Local energies for the transverse-field Ising model on a graph of five sites and five bonds

The bonds ⟨ij⟩ are 1–2, 1–3, 2–4, 3–4, 4–5. With Pauli matrices, H = Σ J ZᵢZⱼ − Σ h Xᵢ. Enclose the lowest eigenvalue E₀ for
  (a) J = −1; h = 4
  (b) J = 2 on 4–5, −2 on 1–2, 1–3 and −1 elsewhere; h = 3 on sites 4, 5 and 2 elsewhere

Bounds are rounded outwards (lower ones down, upper ones up). Percentages come from the rounded numbers as printed.

(a) No off-diagonal element is positive, so by Perron–Frobenius some ground state is nonnegative and has every symmetry. Up to the site permutation (2 3), and flipping all spins, the amplitudes (with their weights) are ψ₁ on ↑↑↑↑↑ (2), ψ₂ on ↓↑↑↑↑ (2), ψ₃ on ↑↓↑↑↑ (4), ψ₄ on ↑↑↑↓↑ (2), ψ₅ on ↑↑↑↑↓ (2), ψ₆ on ↓↓↑↑↑ (4), ψ₇ on ↓↑↑↓↑ (2), ψ₈ on ↓↑↑↑↓ (2), ψ₉ on ↑↓↓↑↑ (2), ψ₁₀ on ↑↓↑↓↑ (4), ψ₁₁ on ↑↓↑↑↓ (4), ψ₁₂ on ↑↑↑↓↓ (2). The weight w counts the configurations that share an amplitude. H is symmetric for the squared norm Σ wψ², and ⟨H⟩ = Σ wψ(Hψ)/Σ wψ². On the amplitudes, H acts as
  (Hψ)₁ = −5ψ₁ − 4ψ₂ − 8ψ₃ − 4ψ₄ − 4ψ₅
  (Hψ)₂ = −4ψ₁ − ψ₂ − 8ψ₆ − 4ψ₇ − 4ψ₈
  (Hψ)₃ = −4ψ₁ − ψ₃ − 4ψ₆ − 4ψ₉ − 4ψ₁₀ − 4ψ₁₁
  (Hψ)₄ = −4ψ₁ + ψ₄ − 4ψ₇ − 8ψ₁₀ − 4ψ₁₂
  (Hψ)₅ = −4ψ₁ − 3ψ₅ − 4ψ₈ − 8ψ₁₁ − 4ψ₁₂
  (Hψ)₆ = −4ψ₂ − 4ψ₃ − ψ₆ − 4ψ₁₀ − 4ψ₁₁ − 4ψ₁₂
  (Hψ)₇ = −4ψ₂ − 4ψ₄ + 5ψ₇ − 4ψ₉ − 8ψ₁₁
  (Hψ)₈ = −4ψ₂ − 4ψ₅ + ψ₈ − 4ψ₉ − 8ψ₁₀
  (Hψ)₉ = −8ψ₃ − 4ψ₇ − 4ψ₈ + 3ψ₉ − 4ψ₁₂
  (Hψ)₁₀ = −4ψ₃ − 4ψ₄ − 4ψ₆ − 4ψ₈ + ψ₁₀ − 4ψ₁₁
  (Hψ)₁₁ = −4ψ₃ − 4ψ₅ − 4ψ₆ − 4ψ₇ − 4ψ₁₀ + ψ₁₁
  (Hψ)₁₂ = −4ψ₄ − 4ψ₅ − 8ψ₆ − 4ψ₉ − ψ₁₂
The row sums are −25, −21, −21, −19, −23, −21, −15, −19, −17, −19, −19, −21, so E₀ ≥ −25 (Gershgorin).

For any positive ψ, the lowest level is a weighted average of the entry-by-entry ratios Hψ/ψ, as the overlap of ψ with that nonnegative ground state shows. So the least ratio is a lower bound (Barta), while ⟨H⟩ is an upper bound. ψ = (5, 4, 4, 4, 5, 4, 3, 4, 4, 4, 4, 4) gives Hψ = (−109, −84, −88, −76, −99, −84, −65, −80, −64, −76, −76, −88), with ratios of about −21.8, −21, −22, −19, −19.8, −21, −21.67, −20, −16, −19, −19, −22. The least gives E₀ ≥ −22, and ⟨H⟩ = (−1090 − 672 − 1408 − 608 − 990 − 1344 − 390 − 640 − 512 − 1216 − 1216 − 704)/(50 + 32 + 64 + 32 + 50 + 64 + 18 + 32 + 32 + 64 + 64 + 32) = −5395/267 ≤ −20.2059.

ψ = (13, 10, 10, 9, 12, 10, 7, 9, 8, 9, 9, 10) gives Hψ = (−269, −206, −206, −183, −236, −202, −145, −183, −160, −179, −183, −206), with ratios of about −20.69, −20.6, −20.6, −20.33, −19.67, −20.2, −20.71, −20.33, −20, −19.89, −20.33, −20.6. The least gives E₀ ≥ −145/7 ≥ −20.7143, and ⟨H⟩ = (−6994 − 4120 − 8240 − 3294 − 5664 − 8080 − 2030 − 3294 − 2560 − 6444 − 6588 − 4120)/(338 + 200 + 400 + 162 + 288 + 400 + 98 + 162 + 128 + 324 + 324 + 200) = −5119/252 ≤ −20.3134.

Hence −20.7143 ≤ E₀ ≤ −20.3134, a gap of 2.6% of the trial energy's depth below the best unsymmetrized configuration (at −5). Numerically (uncertified) E₀ ≈ −20.3191, so the lower bound has 99% of the slack.

(b) Now
  (Hψ)₁ = −4ψ₁ − 2ψ₂ − 4ψ₃ − 3ψ₄ − 3ψ₅
  (Hψ)₂ = −2ψ₁ + 4ψ₂ − 4ψ₆ − 3ψ₇ − 3ψ₈
  (Hψ)₃ = −2ψ₁ + 2ψ₃ − 2ψ₆ − 2ψ₉ − 3ψ₁₀ − 3ψ₁₁
  (Hψ)₄ = −3ψ₁ − 4ψ₄ − 2ψ₇ − 4ψ₁₀ − 3ψ₁₂
  (Hψ)₅ = −3ψ₁ − 8ψ₅ − 2ψ₈ − 4ψ₁₁ − 3ψ₁₂
  (Hψ)₆ = −2ψ₂ − 2ψ₃ + 2ψ₆ − 3ψ₁₀ − 3ψ₁₁ − 2ψ₁₂
  (Hψ)₇ = −3ψ₂ − 2ψ₄ + 4ψ₇ − 3ψ₉ − 4ψ₁₁
  (Hψ)₈ = −3ψ₂ − 2ψ₅ − 3ψ₉ − 4ψ₁₀
  (Hψ)₉ = −4ψ₃ − 3ψ₇ − 3ψ₈ + 8ψ₉ − 2ψ₁₂
  (Hψ)₁₀ = −3ψ₃ − 2ψ₄ − 3ψ₆ − 2ψ₈ − 2ψ₁₀ − 2ψ₁₁
  (Hψ)₁₁ = −3ψ₃ − 2ψ₅ − 3ψ₆ − 2ψ₇ − 2ψ₁₀ − 2ψ₁₁
  (Hψ)₁₂ = −3ψ₄ − 3ψ₅ − 4ψ₆ − 2ψ₉
The row sums are −16, −8, −10, −16, −20, −10, −8, −12, −4, −14, −14, −12, so E₀ ≥ −20.

ψ = (4, 2, 2, 4, 6, 2, 2, 3, 2, 3, 3, 3) gives Hψ = (−58, −23, −30, −53, −87, −28, −24, −36, −13, −38, −40, −42), with ratios of about −14.5, −11.5, −15, −13.25, −14.5, −14, −12, −12, −6.5, −12.67, −13.33, −14. The least gives E₀ ≥ −15, and ⟨H⟩ = (−464 − 92 − 240 − 424 − 1044 − 224 − 96 − 216 − 52 − 456 − 480 − 252)/(32 + 8 + 16 + 32 + 72 + 16 + 8 + 18 + 8 + 36 + 36 + 18) = −202/15 ≤ −13.4666.

ψ = (11, 4, 5, 10, 16, 5, 4, 6, 3, 7, 7, 8) gives Hψ = (−150, −56, −70, −133, −225, −66, −53, −81, −42, −90, −98, −104), with ratios of about −13.64, −14, −14, −13.3, −14.06, −13.2, −13.25, −13.5, −14, −12.86, −14, −13. The least gives E₀ ≥ −225/16 = −14.0625, and ⟨H⟩ = (−3300 − 448 − 1400 − 2660 − 7200 − 1320 − 424 − 972 − 252 − 2520 − 2744 − 1664)/(242 + 32 + 100 + 200 + 512 + 100 + 32 + 72 + 18 + 196 + 196 + 128) = −6226/457 ≤ −13.6236.

Hence −14.0625 ≤ E₀ ≤ −13.6236, a gap of 7.8% of the trial energy's depth below the best unsymmetrized configuration (at −8). Numerically E₀ ≈ −13.6476, so the lower bound has 95% of the slack.